Squares of differential operators for a position-dependent mass

(a) On the line, with p = −i d/dx, let H = px²p + p² + (1/2)x⁴ + 4x. Enclose E₀, the infimum of ⟨H⟩.
(b) As in (a), with H = px²p + p² + 2x⁴ + 4x.
(c) As in (a), with H = px²p + p² + 6x⁴ + 4x.

Bounds are rounded outwards (lower ones down, upper ones up). Gaps and percentages come from the rounded numbers as printed.

(a) H is real, so take ψ real. Products are reduced by parts: ∫fψψ′ = −½∫f′ψ².

The squares
  (1/2)‖x²ψ − (7/6)ψ′ − (3/2)ψ‖² = ⟨(49/72)p² + (1/2)x⁴ − (3/2)x² + (7/6)x + 9/8⟩
  ‖xψ′‖² = ⟨px²p⟩
  (23/72)‖ψ′ + (48/23)xψ + (45/23)ψ‖² = ⟨(23/72)p² + (32/23)x² + (60/23)x + 307/552⟩
  (5/46)‖xψ + (31/30)ψ‖² = ⟨(5/46)x² + (31/138)x + 961/8280⟩
add up to ⟨H + 647/360⟩, so E₀ ≥ −647/360 > −1.798.

Mixing xψ′ into the squares does better:
  (1/2)‖x²ψ + (11/8)xψ′ − (5/16)ψ‖² = ⟨(121/128)px²p + (1/2)x⁴ − (19/8)x² + 135/512⟩
  (7/128)‖xψ′ − (8/7)xψ − (9/14)ψ‖² = ⟨(7/128)px²p + (1/14)x² + (23/112)x + 207/3584⟩
  ‖ψ′ + (3/2)xψ + (5/4)ψ‖² = ⟨p² + (9/4)x² + (15/4)x + 1/16⟩
  (3/56)‖xψ + (5/12)ψ‖² = ⟨(3/56)x² + (5/112)x + 25/2688⟩
These add up to ⟨H + 151/384⟩, so E₀ ≥ −151/384 > −0.394.

The state e^(−5(x + 3/4)²/8) has ⟨px²p⟩ = 141/128, ⟨p²⟩ = 5/8, ⟨x⁴⟩ = 13737/6400 and ⟨x⟩ = −3/4, so E₀ ≤ 141/128 + 5/8 + 13737/12800 − 3 = −2563/12800 < −0.200.

So −0.394 ≤ E₀ ≤ −0.200, a gap of 6.4% of the height above the least value of H's Weyl symbol (3.01). Numerically (uncertified) E₀ ≈ −0.2704. On the same scale the lower bounds −1.798 and −0.394 miss it by 51% and 4.1%, and the upper by 2.3%.

(b) The squares
  2‖x²ψ − (1/2)ψ′ − (1/2)ψ‖² = ⟨(1/2)p² + 2x⁴ − 2x² + 2x + 1/2⟩
  ‖xψ′‖² = ⟨px²p⟩
  (1/2)‖ψ′ + 2xψ + ψ‖² = ⟨(1/2)p² + 2x² + 2x − 1/2⟩
add up to ⟨H⟩, so E₀ ≥ 0.

Mixing xψ′ into the squares does better:
  2‖x²ψ + (11/16)xψ′ − (1/16)ψ′ − (1/16)ψ‖² = ⟨(121/128)px²p − (11/64)pxp + (1/128)p² + 2x⁴ − (35/8)x² + (1/4)x + 3/32⟩
  (7/128)‖xψ′ + (11/7)ψ′ + (24/7)xψ + (11/7)ψ‖² = ⟨(7/128)px²p + (11/64)pxp + (121/896)p² + (9/14)x² + (3/14)x − 55/224⟩
  (6/7)‖ψ′ + (33/16)xψ + ψ‖² = ⟨(6/7)p² + (3267/896)x² + (99/28)x − 51/56⟩
  (11/128)‖xψ‖² = ⟨(11/128)x²⟩
These add up to ⟨H − 17/16⟩, so E₀ ≥ 17/16 > 1.062.

The state e^(−(x + 2/5)²) has ⟨px²p⟩ = 91/100, ⟨p²⟩ = 1, ⟨x⁴⟩ = 4531/10000 and ⟨x⟩ = −2/5, so E₀ ≤ 91/100 + 1 + 4531/5000 − 8/5 = 6081/5000 < 1.217.

So 1.062 ≤ E₀ ≤ 1.217, a gap of 5.0% of the height above the least value of H's Weyl symbol (3.08). Numerically (uncertified) E₀ ≈ 1.1969. On the same scale the lower bounds 0.000 and 1.062 miss it by 39% and 4.4%, and the upper by 0.65%.

(c) The squares
  6‖x²ψ − (7/30)ψ′ − (4/15)ψ‖² = ⟨(49/150)p² + 6x⁴ − (16/5)x² + (14/5)x + 32/75⟩
  ‖xψ′‖² = ⟨px²p⟩
  (101/150)‖ψ′ + (210/101)xψ + (34/101)ψ‖² = ⟨(101/150)p² + (294/101)x² + (476/505)x − 10027/7575⟩
  (146/505)‖xψ + (65/146)ψ‖² = ⟨(146/505)x² + (26/101)x + 845/14746⟩
add up to ⟨H − 613/730⟩, so E₀ ≥ 613/730 > 0.839.

Mixing xψ′ into the squares does better:
  6‖x²ψ + (29/72)xψ′ − (1/18)ψ′ − (5/144)ψ‖² = ⟨(841/864)px²p − (29/108)pxp + (1/54)p² + 6x⁴ − (23/3)x² + (2/3)x + 35/384⟩
  (23/864)‖xψ′ + (116/23)ψ′ + (288/23)xψ + (181/46)ψ‖² = ⟨(23/864)px²p + (29/108)pxp + (841/1242)p² + (96/23)x² + (45/23)x − 12133/8832⟩
  (7/23)‖ψ′ + (68/21)xψ + (29/42)ψ‖² = ⟨(7/23)p² + (4624/1449)x² + (1972/1449)x − 4871/5796⟩
  (19/63)‖xψ + (1/38)ψ‖² = ⟨(19/63)x² + (1/63)x + 1/4788⟩
These add up to ⟨H − 121/57⟩, so E₀ ≥ 121/57 > 2.122.

The state e^(−3(x + 1/4)²/2) has ⟨px²p⟩ = 27/32, ⟨p²⟩ = 3/2, ⟨x⁴⟩ = 115/768 and ⟨x⟩ = −1/4, so E₀ ≤ 27/32 + 3/2 + 115/128 − 1 = 287/128 < 2.243.

So 2.122 ≤ E₀ ≤ 2.243, a gap of 3.6% of the height above the least value of H's Weyl symbol (3.38). Numerically (uncertified) E₀ ≈ 2.2264. On the same scale the lower bounds 0.839 and 2.122 miss it by 41% and 3.1%, and the upper by 0.49%.